24 spin-polarized electrons on Haldane's sphere at 2l = 46 with V₁ and V₃ repulsion

N = 24 spin-polarized electrons share the 47 orbitals of one Landau level on a sphere, a finite shell with l = 23. That is the value 2l = 2 N − 2 of the composite-fermion liquid ν = 1/2 state. With n_m the number of pairs of angular momentum 2l − m (m odd), and Haldane's pseudopotentials V_m as coefficients,
H = n₁ + 0.1 n₃.
Bound the ground-state energy E.

Bounds are rounded outwards (lower ones down, upper ones up), and the certificate's constant down. Gaps come from the printed numbers, and the shares of the excess are rounded to sum to 100%.

The 23 numbers n_m ≥ 0 sum to 276. Spread evenly over the pair states they give 25.46, the mean energy of all 1.6×10¹³ states. The occupations 01111000000111111110000000001111111100000011110 of the L_z orbitals give E ≤ 17.93. An unrestricted determinant (1 s) gives E ≤ 17.06. Gaps to the best upper bound are given as shares of the 8.40 gained below that mean.

Minimizing ⟨H⟩ over mean n_m, under conditions that every state obeys, bounds E from below. The rank-k density multipole has the square G_k = 24 + 2 Σ R_k(m) n_m ≥ 0, where the 6j symbol in R_k(m) = 47(−1)^m{23 23 46−m; 23 23 k} makes it a polynomial in x = (46 − m)(47 − m)/1104 − 1: R₁ = x, R₂ = (1104 x² + x − 368)/735. The 23 holes form h_m = n_m − (1/47) w_m ≥ 0 pairs in a channel of w_m states, so n₁ ≥ 91/47, n₃ ≥ 87/47, n₅ ≥ 83/47 and so on.
The G_k with k ≤ 3 leave the bound at the trivial 0.
With G₁, …, G₄ alone, the minimum 2.14 has n₃ ≈ 21.49, n₅ ≈ 87.45, n₁₉ ≈ 102.55, n₂₁ ≈ 34.81 and n₄₅ ≈ 29.70, where R₄ ≈ −0.401, −0.378, 0.049, −0.131, 0.982 and G₁ = G₂ = G₃ = G₄ = 0. Dually, with rounded multipliers, every V_m ≥ 0.0294 + 0.1138 R₁ + 0.1614 R₂ + 0.1507 R₃ + 0.0740 R₄, and Σ R_k n_m ≥ −12, so E ≥ 276·0.0294 − 12·0.4999 ≥ 2.11.
With G₁, …, G₅ alone, the minimum 4.95 has n₃ ≈ 49.52, n₅ ≈ 37.67, n₁₃ ≈ 8.91, n₁₅ ≈ 107.32, n₃₁ ≈ 55.80 and n₃₃ ≈ 16.79, where R₅ ≈ −0.400, −0.069, 0.039, −0.176, 0.417, 0.336 and G₁ = G₂ = G₃ = G₄ = G₅ = 0. Dually, again with rounded multipliers, every V_m ≥ 0.0486 + 0.1461 R₁ + 0.1909 R₂ + 0.1826 R₃ + 0.1252 R₄ + 0.0612 R₅, so E ≥ 276·0.0486 − 12·0.7060 ≥ 4.94.
With G₁, …, G₆ alone, the minimum 6.10 has n₃ ≈ 61.09, n₅ ≈ 11.28, n₁₁ ≈ 37.96, n₁₃ ≈ 65.35, n₂₅ ≈ 39.04, n₂₇ ≈ 45.33 and n₄₅ ≈ 15.95, where R₆ ≈ −0.206, 0.243, −0.180, −0.312, 0.221, 0.024, 0.962 and G₁ = G₂ = G₃ = G₄ = G₅ = G₆ = 0.
With G₁, …, G₈ alone, the minimum 6.94 has n₁ ≈ 0.614, n₃ ≈ 63.33, n₉ ≈ 16.58, n₁₁ ≈ 73.24, n₂₁ ≈ 49.66, n₂₃ ≈ 31.01, n₃₃ ≈ 1.06, n₃₅ ≈ 39.14 and n₄₅ ≈ 1.36, where R₈ ≈ −0.457, 0.265, −0.225, 0.072, −0.266, −0.090, −0.190, −0.384, 0.935 and G₁ = G₂ = G₃ = G₄ = G₅ = G₆ = G₇ = G₈ = 0.
Each row gives the bound, and the multipole that its minimum violates most, both from unrounded n_m.
conditions | E ≥ | gap | worst multipole | time
G_k, k ≤ 3 | 0.00 | 203% | G₄ = −161 | 2 ms
G_k, k ≤ 4 | 2.14 | 178% | G₅ = −152 | 3 ms
G_k, k ≤ 5 | 4.95 | 144% | G₆ = −93 | 5 ms
G_k, k ≤ 6 | 6.10 | 130% | G₁₅ = −81 | 6 ms
G_k, k ≤ 8 | 6.94 | 120% | G₁₁ = −35 | 9 ms
G_k, k ≤ 10 | 6.94 | 120% | G₁₁ = −35 | 10 ms
G_k, k ≤ 12 | 7.03 | 119% | G₁₆ = −32 | 10 ms
G_k, k ≤ 16 | 7.50 | 114% | G₁₇ = −61 | 50 ms
G_k, k ≤ 20 | 8.34 | 104% | G₃₀ = −31 | 0.1 s
G_k, k ≤ 28 | 8.34 | 104% | G₃₀ = −23 | 0.2 s
G_k, k ≤ 46 | 8.36 | 104% | all ≥ 0 | 0.5 s
all G_k, holes | 8.37 | 103% | all ≥ 0 | 0.8 s

A rounded certificate for the full linear program subtracts
0.2064 G₁ + 0.2738 G₂ + 0.2681 G₃ + 0.2082 G₄ + 0.1269 G₅ + 0.0554 G₆ + 0.0131 G₇ + 0.0057 G₁₃ + 0.0217 G₁₄ + 0.0414 G₁₅ + 0.0552 G₁₆ + 0.0563 G₁₇ + 0.0451 G₁₈ + 0.0267 G₁₉ + 0.0079 G₂₀ + 0.0009 G₂₉ + 0.0021 G₃₀ + 0.001 G₃₁ + 0.0006 G₄₁ + 0.0055 h₁₉ + 0.0019 h₃₁ + 0.001 h₄₃
from H, leaving the constant −33.98817 and pair energies ≥ 0.15319. So E ≥ 276·0.15319 − 33.98817 ≥ 8.29. The best trial state's excess of 8.77 over that sits, by unrounded values, in G₄ (18%), G₃ (15%), G₅ (15%), G₂ (9%), G₆ (8%) and G₁₆ (6%), with the other 29% in smaller terms. The unrounded certificate, which isn't printed, proves the stronger 8.37.

For cubic O, O†O + OO† has no three-body part, so it constrains the n_m too. Its positivity for O = a†a†a† (T1: 65 blocks up to 8×8, 0.3 s) gives 10.92 (gap 73%). Adding O = a†a†a (T2: 69 blocks up to 23×23, 0.7 s) gives 12.92 (gap 49%). In all, 12.92 ≤ E ≤ 17.06, with the lower bound from the run with T2, whose own certificate isn't printed.

The mean n_m for m ≤ 19 at each optimum, and the structure factor from all the unrounded n_m (uncertified):
m | x | spread evenly | linear program | + T1, T2 | best trial
1 | 0.88 | 23.23 | 3.38 | 9.39 | 14.25
3 | 0.71 | 22.21 | 49.94 | 35.35 | 28.11
5 | 0.56 | 21.19 | 17.96 | 21.98 | 22.77
7 | 0.41 | 20.17 | 1.68 | 14.13 | 16.50
9 | 0.27 | 19.15 | 18.02 | 16.69 | 17.68
11 | 0.14 | 18.13 | 24.75 | 21.83 | 20.35
13 | 0.02 | 17.11 | 37.52 | 20.59 | 20.21
15 | −0.10 | 16.09 | 13.11 | 17.98 | 17.48
17 | −0.21 | 15.06 | 6.42 | 13.97 | 14.23
19 | −0.32 | 14.04 | 1.17 | 12.08 | 12.33
G_k/24 for k = 1, …, 12, linear program: 0, 0, 0, 0, 0, 0, 0, 2.80, 3.76, 0.06, 1.07, 0.95.
+ T1, T2: 0.00, 0.03, 0.07, 0.13, 0.23, 0.38, 0.78, 1.89, 1.42, 1.01, 0.77, 0.60.
Best trial: 0.04, 0.12, 0.21, 0.32, 0.42, 0.52, 0.61, 1.46, 0.96, 0.74, 0.64, 0.60.

Adding ⟨H⟩ ≤ 17.06 and extremizing each quantity proves that every ground state has 9.35 ≤ ⟨n₁⟩ ≤ 15.27, 17.96 ≤ ⟨n₃⟩ ≤ 37.26, 4.29 ≤ ⟨G₈⟩ ≤ 67.29 and G₁ ≤ 22.3. As L(L + 1) = 552 G₁, its angular momentum is L ≤ 110, out of a possible 276.